Stark shift of 3-chloro-2-methylthiophene at 8 kV/cm

Treat 3-chloro-2-methylthiophene (SMILES Cc1sccc1Cl) as a rigid rotor with principal axes a, b and c, ignoring nuclear spin. Its calculated dipole (B3LYP/def2-SVPD) is 1.1 D along the a axis and 0.18 D along the b axis. With no angular momentum about the field, a state is a function of the field's direction n = (x, y, z) in the frame (a, b, c). In GHz, with its rounded rotational constants, a coupling of 0.5034 per D·kV/cm and L = −i n×∇ on the unit sphere,

H = 3.18 L_x² + 1.47 L_y² + 1.01 L_z² − 4.43x − 0.72y.

Bound its lowest eigenvalue E, and how well 8 kV/cm orients the dipole. All claims are about this model, not about experiment.

Bounds, including derived ones and any figure marked "at least", are rounded outwards (lower ones down, upper ones up), and the field term's minimum is rounded down. Gaps and percentages come from the printed bounds.

The field term alone gives E ≥ −4.48813. To use the kinetic energy, take Barta's bound E ≥ min Hψ/ψ with ψ = exp(k·n). The linear part of this local energy is (2.48k_x − 4.43)x + (4.19k_y − 0.72)y, when k_z = 0, and the rest is −3.18(n×k)_x² − 1.47(n×k)_y² − 1.01(n×k)_z². Cancelling the linear part, with k ≈ (1.79, 0.172, 0), proves E ≥ −4.79, worse than before. The better choice k = (1, 0.1, 0) has

Hψ/ψ ≈ −1.95x − 0.301y − 0.0101x² + 0.202xy − 1.01y² − 1.5018z².

Add 1.502(x² + y² + z² − 1), which is zero, and complete the squares:

1.492(x + 0.0677y − 0.6535)² + 0.4852(y − 0.1742)² + 0.0002z² − 2.1539.

Done in exact fractions, this gives E ≥ −2.154.

From above, k = (1.25, 0.14, 0) has |⟨n⟩| = coth 2|k| − 1/(2|k|) = 0.615632, with |k| = 1.25782, and energy (0.615632/1.25782)(1.24·1.25² + 2.095·0.14² − 4.43·1.25 − 0.72·0.14). Hence E ≤ −1.791.

For a convergent ladder, keep the spherical harmonics up to J, and within the rest replace the field term by its minimum, about −4.48813. That lowers H and leaves only shell J + 1 coupled; higher shells lie above 1.01(J + 2)(J + 3) − 4.48813. At J = 0 the coupled levels solve E = −4.43²/[3(−2.008 − E)] − 0.72²/[3(−0.298 − E)], the rest of shell 1 lies at 0.162, and the bound is the least of all these.

J | lower | Ritz (upper) | gap/|E| | time
0 | −3.8 | 0 | 210% | 5 ms
1 | −1.98 | −1.62 | 20% | 5 ms
2 | −1.8085 | −1.7995 | 0.50% | 5 ms
3 | −1.806063 | −1.805965 | 0.0054% | 8 ms
4 | −1.8060459 | −1.8060453 | 3.3×10⁻⁵% | 7 ms
5 | −1.8060458 | −1.8060457 | 5.5×10⁻⁶% | 8 ms

So the exponentials miss E by 19% from below and 0.83% from above, and the ladder passes them at J = 1 and J = 2. Second-order perturbation theory, −(4.43²/2.48 + 0.72²/4.19)/3 = −2.679, is too low by at least 0.87. Harmonic libration about the field, with quanta 3.011 and 3.686, gives half their sum less 4.48813, or −1.14, too high by at least 0.66. Taken alone, the dipole along a gives [−1.7816, −1.7815] and the dipole along b gives [−0.040962, −0.040961]; their sum is too low by at least 0.016.

E is concave in the field, and its slope against the relative field is −√(4.43² + 0.72²)⟨cos⟩, for the angle between dipole and field. At 7.92 and 8.08 kV/cm it is at least −1.778362 and −1.833822, against at most −1.806045 midway. So (−1.778362 + 1.806045)/0.01 ≤ √(4.43² + 0.72²)⟨cos⟩ ≤ (−1.806045 + 1.833822)/0.01, and for 3-chloro-2-methylthiophene ⟨cos⟩ lies in [0.6168, 0.6189]. The last Ritz state has ⟨n⟩ = (0.615, 0.068, 0), uncertified, for a dipole along (0.987, 0.16, 0). The next eigenvalue of this H, 2.48 above E without a field, lies in [3.021329, 3.021330] by the last row's matrices, which is 4.82737 to 4.82738 above it.

Gaps and ratios use the printed bounds unless stated. Intermediate decimals and uncertified values are each rounded from full precision. The comparisons with E use the table's best bounds, which are tighter than the worked exponentials'.